Adsorbed layer on the lattice of coupled ladders, with V₁, V₁′, V₂ and W

The infinite lattice of coupled ladders has sites (0,0), (3,0), repeated with periods (0,3) and (7,0), with metric R² = x² + y². Each site has an occupation n = 0 or 1, and H = Σ V nᵢnⱼ + Σ W nᵢnⱼnₖ, counting each pair once, with couplings labelled by symmetry class. The particles model adatoms on the atoms of a dimer-row reconstruction, ignoring any lower symmetry of the substrate. W acts on every image of the right triangle (−4,0), (0,0), (0,3) (2 per site).

class | R² | example | pairs per site
1 | 9 | (0,0) to (0,3) | 1
1′ | 9 | (0,0) to (3,0) | 1/2
2 | 16 | (−4,0) to (0,0) | 1/2

Bound the least energy per site E₀ at each coverage θ from 0 to 1, for (V₁, V₁′, V₂, W) = (6, 1, 2, 2), (5, 3, −2, 1) and (4, −1, 1, 1).

With spatial averages θ = ⟨n⟩, P = ⟨nᵢnⱼ⟩ and T = ⟨nᵢnⱼnₖ⟩, the energy per site is E = V₁P₁ + (1/2)V₁′P₁′ + (1/2)V₂P₂ + 2WT. An inequality that holds in every state of a small cluster can be averaged over all the cluster's symmetry images. That makes it a linear constraint on these moments in any configuration, periodic or not. Below, a, b, c, … are the values on a cluster's sites, in order, and brackets give the classes of their pairs. Coexisting domains of two structures attain the chord between their points (θ, E). Kanamori's method proves a chord to be E₀ by writing E minus the chord as a sum of nonnegative terms.

For (6, 1, 2, 2), E = 6P₁ + (1/2)P₁′ + P₂ + 4T. A search of periodic cells suggests these structures, with moments (θ, P₁, P₁′, P₂, T):
I: the empty lattice; (0, 0, 0, 0, 0); E = 0
II: particles only where 2x + 7y ≡ 0, 13 mod 14 (4-site cell); (1/2, 0, 0, 0, 0); E = 0
III: vacancies only where 2x + 7y ≡ 0 mod 14 (4-site cell); (3/4, 1/2, 1/2, 1/2, 1/4); E = 19/4
IV: the full lattice; (1, 1, 1, 1, 1); E = 23/2

Chord I–II is exact, as E = 6P₁ + (1/2)P₁′ + P₂ + 4T ≥ 0.
On the pair a (−4,0), b (0,0) [in class 2], L₁ = ⟨(1−a)(1−b)⟩ = 1 − 2θ + P₂ ≥ 0.
On (0,0), (3,0) [in class 1′], L₂ = ⟨(1−a)(1−b)⟩ = 1 − 2θ + P₁′ ≥ 0.
On (0,0), (0,3) [in class 1], L₃ = ⟨(1−a)(1−b)⟩ = 1 − 2θ + P₁ ≥ 0.
On the rectangle a (−4,0), b (0,0), c (−4,3), d (0,3), add these lines, whose means follow the arrows:
  −(a + b + c + d) → −4θ
  abc + abd + acd + bcd → 4T
Over 2⁴ states the least sum is −2, so L₄ = 1 − 2θ + 2T ≥ 0.
Chord II–III is exact, as E − (19θ − 19/2) = L₁ + (1/2)L₂ + 6L₃ + 2L₄ ≥ 0.
On (−4,0), (0,0), (0,3) [bc in class 1; ab in 2; abc in T], L₅ = ⟨b(1−a)(1−c)⟩ = θ − P₁ − P₂ + T ≥ 0.
Chord III–IV is exact, as E − (27θ − 31/2) = 5L₁ + (1/2)L₂ + 10L₃ + 4L₅ ≥ 0.

So at chemical potential μ the ground state has θ = 1/2 for 0 < μ < 19 and θ = 3/4 for 19 < μ < 27. A linear program at fixed θ also bounds E₀, starting from the range that the one-site moment leaves each term alone (Fréchet's inequalities). At the θ of II and III these already give E₀ ≥ 0 and 19/4, which they attain. The L add nothing there.

For (5, 3, −2, 1), E = 5P₁ + (3/2)P₁′ − P₂ + 2T. The candidates are:
I: θ = 0, E = 0
V: particles only where x + y ≡ 0 mod 2 (4-site cell); (1/2, 0, 0, 1/2, 0); E = −1/2
III: θ = 3/4, E = 13/4
IV: θ = 1, E = 15/2

Chord I–V is exact, as E + θ = L₅ + 6P₁ + (3/2)P₁′ + T ≥ 0.
Chord V–III is exact, as E − (15θ − 8) = (3/2)L₂ + 6L₃ + (1/2)L₄ + L₅ ≥ 0.
Chord III–IV is exact, as E − (17θ − 19/2) = L₁ + (3/2)L₂ + 7L₃ + 2L₅ ≥ 0.
So θ = 1/2 for −1 < μ < 15 and θ = 3/4 for 15 < μ < 17.

For (4, −1, 1, 1), E = 4P₁ − (1/2)P₁′ + (1/2)P₂ + 2T. The candidates are:
I: θ = 0, E = 0
VI: particles only where x + 7y ≡ 0, 3 mod 14 (4-site cell); (1/2, 0, 1/2, 0, 0); E = −1/4
VII: vacancies only where 2x + 7y ≡ 0, 6 mod 28 (8-site cell); (3/4, 1/2, 3/4, 1/2, 1/4); E = 19/8
IV: θ = 1, E = 6

On the sites of L₂, L₆ = ⟨b(1−a)⟩ = θ − P₁′ ≥ 0.
Chord I–VI is exact, as E + (1/2)θ = (1/2)L₆ + 4P₁ + (1/2)P₂ + 2T ≥ 0.
Chord VI–VII is exact, as E − ((21/2)θ − 11/2) = (1/2)L₁ + 4L₃ + L₄ + (1/2)L₆ ≥ 0.
Chord VII–IV is exact, as E − ((29/2)θ − 17/2) = (5/2)L₁ + 6L₃ + 2L₅ + (1/2)L₆ ≥ 0.
So θ = 1/2 for −1/2 < μ < 21/2 and θ = 3/4 for 21/2 < μ < 29/2.

The searches whose results were kept took 0.6 s.